Anticommutation bounds for the XY model on a 10-site fragment of the body-centred cubic lattice

With Pauli matrices X, Y, Z on 10 sites, H is the sum of
4XᵢXⱼ − YᵢYⱼ on i–j = 1–2, 1–3, 2–6, 2–7, 3–6, 3–7, 3–8, 4–8, 4–9, 5–8, 5–9, 8–10, 9–10
Bound its lowest eigenvalue E₀.

Bounds, including those on the stars' eigenvalues, are rounded outwards (lower ones down, upper ones up). Percentages come from the printed bounds.

The 26 terms alone give E₀ ≥ −13×4 − 13×1 = −65. If strings P anticommute in pairs, (Σ cP)² = Σ c². Split H into such groups, and add up their minima:
  4X₁X₂ − Y₁Y₃ ≥ −√17
  −Y₁Y₂ + 4X₂X₆ ≥ −√17
  4X₁X₃ − Y₃Y₈ ≥ −√17
  −Y₂Y₆ + 4X₂X₇ ≥ −√17
  −Y₂Y₇ + 4X₃X₇ ≥ −√17
  4X₃X₆ − Y₃Y₇ ≥ −√17
  −Y₃Y₆ + 4X₃X₈ ≥ −√17
  4X₄X₈ − Y₄Y₉ ≥ −√17
  −Y₄Y₈ + 4X₅X₈ ≥ −√17
  4X₄X₉ − Y₅Y₉ ≥ −√17
  −Y₅Y₈ + 4X₈X₁₀ ≥ −√17
  4X₅X₉ − Y₉Y₁₀ ≥ −√17
  −Y₈Y₁₀ + 4X₉X₁₀ ≥ −√17
So E₀ ≥ −13×√17 ≥ −53.601.

Or split H into stars, each with half of each of one site's bonds. Their lowest eigenvalues are at least −4.124 for {1,4,5,6,7,10}, −6.106 for {2,9} and −8.085 for {3,8}, so E₀ ≥ −53.126.

From above, take a stabilizer state with X₁X₂ = X₁X₃ = X₂X₆ = X₂X₇ = X₃X₈ = X₄X₈ = X₄X₉ = X₅X₈ = X₈X₁₀ = −1. Then X₃X₆ = X₁X₂·X₁X₃·X₂X₆ = −1, X₃X₇ = X₁X₂·X₁X₃·X₂X₇ = −1, X₅X₉ = X₄X₈·X₄X₉·X₅X₈ = −1 and X₉X₁₀ = X₄X₈·X₄X₉·X₈X₁₀ = −1. The other 13 terms average 0, as each anticommutes with one of these (Y₁Y₂ with X₁X₃, Y₁Y₃ with X₁X₂, Y₂Y₆ with X₁X₂, Y₂Y₇ with X₁X₂, Y₃Y₆ with X₁X₃, Y₃Y₇ with X₁X₃, Y₃Y₈ with X₁X₃, Y₄Y₈ with X₃X₈, …). So E₀ ≤ −13×4 = −52.

Diagonalization certifies −52.46641 ≤ E₀ ≤ −52.46640. Relative to that upper bound, the groups are 2.2% off, the stars 1.3% and the stabilizer state 0.89%. A moment bound minimizes ⟨H⟩ requiring only ⟨O†O⟩ ≥ 0, for O in the span of 1 and:
  the 30 single Paulis (30 moments after symmetry): no gain over −65
  the 26 terms, knowing only which anticommute (Lovász): E₀ ≥ −53.601, 2.2% off
  the terms, with their true products (33 moments): E₀ ≥ −53.601, 2.2% off
  + all strings on a site or bond (117 moments): E₀ ≥ −52.545, 0.15% off
  + products of touching terms (213 moments, 0.4 s): E₀ ≥ −52.4672, 0.0015% off
  + products of any two terms (372 moments, 7 s): E₀ ≥ −52.4665, <0.001% off

Uncertified means of each type of term:
term | Lovász | last relaxation | a ground state
XX | −0.970 | −0.991 | −0.991
YY | 0.243 | 0.073 | 0.073